A Landau-level droplet of ten spin-polarized fermions at L = 78 with V₁, V₃ and V₅ repulsion: bounds from smaller clusters

Ten spin-polarized fermions in the plane are restricted to one Landau level, with orbitals of angular momentum 0, 1, 2, … and total angular momentum L = 78, which leaves 5,888 states. A pair of relative angular momentum m (odd) has the energy V_m = 1 at m = 1, 0.5 at m = 3, 0.25 at m = 5 and 0 beyond. Bound the least interaction energy E.

Bounds are rounded outwards (lower ones down, upper ones up), the certificate's constant down, and the first term of each S(x) up. Gaps come from the printed numbers.

The energy is Σ V_m n_m, where n_m ≥ 0 is the mean number of pairs with that m, so conditions on the n_m bound it from below. The m of the 45 pairs sum to 10/2 times the part of L that isn't in the centre of mass, so Σ m n_m ≤ 10·78/2 = 390, a mean m ≤ 26/3. That allows n₇ = 45, so it gives only E ≥ 0.

The guiding-centre structure factor at wave number √x is a mean square. Averaged over directions, that says S(x) = 5 exp(x/2) + Σ n_m L_m(x) ≥ 0, with Laguerre's L_m. With the first term rounded up, that optimum has S(0.5) ≈ 6.43 + 45·(−0.518) ≈ −16.9. Imposing it at 19 points up to x = 5 gives 8.87, at n₁ ≈ 4.66, n₃ ≈ 8.42, n₇ ≈ 20.34, n₁₇ ≈ 1.10 and n₁₉ ≈ 10.47 (rounded afterwards). The rounded certificate is V_m ≥ 0.6894 − 0.04415 m + 0.167 L_m(0.4) + 0.5598 L_m(0.5) + 0.008464 L_m(4) for m = 1, 3, …, 77, so E ≥ 45·0.6894 − 0.04415·390 − 0.167·6.11 − 0.5598·6.43 − 0.008464·36.95 ≥ 8.87.

Clusters give another bound. Let e_k(M) be the least energy of k particles with angular momentum M. Any k of the ten have the same energy per pair as the whole, and a mean internal M ≤ 78(k − 1)/9, so the lower convex hull of e_k over all M ≤ 78 bounds that energy. Only M near the mean are listed, but the hull also takes in the others, bounded by diagonalization or by the hull for k − 1.
k = 3, mean M ≤ 52/3: for M = 13 to 22, e₃ ≥ 0.4657, 0.4657, 0.1751, 0.1751, 0.1751, 0.0368, 0.0368, 0.0368, 0, 0. The hull rests on M = 15 and 18, so E ≥ (45/3)·[(2/9)·0.1751 + (7/9)·0.0368] ≥ 1.01.
k = 4, mean M ≤ 26: for M = 21 to 31, e₄ ≥ 1.1663, 0.8864, 0.8864, 0.8183, 0.8183, 0.5164, 0.5164, 0.5011, 0.5011, 0.258, 0.258. The hull rests on M = 26, so E ≥ (45/6)·0.5164 ≥ 3.87.

From above, the best single configuration, in the orbitals 0, 1, 6, 7, 8, 9, 10, 11, 12, 14, has n₁, n₃, …, n₁₅ ≈ 6.42, 7.36, 6.71, 5.35, 3.78, 2.70, 2.65, 2.73 and, from all its unrounded n_m, E ≤ 11.78. Diagonalization gives 5.97, 6.89, 6.25, 5.95, 4.24, 3.28, 2.77, 2.51 and E ≤ 10.99.
bound | largest matrix | E ≥ | gap/10.99 | time
pairs | 1 | 0.00 | 100% | –
pairs and S(x) | 1 | 8.87 | 19% | 0.3 s
k = 3 | 40 | 1.01 | 91% | 10 ms
k = 4 | 249 | 3.87 | 65% | 70 ms

For L = 75 to 80, the best of these methods, rerun at each L, put E in [9.53, 11.56], [9.31, 11.34], [9.09, 11.11], [8.87, 10.99], [8.66, 10.83], [8.47, 10.64].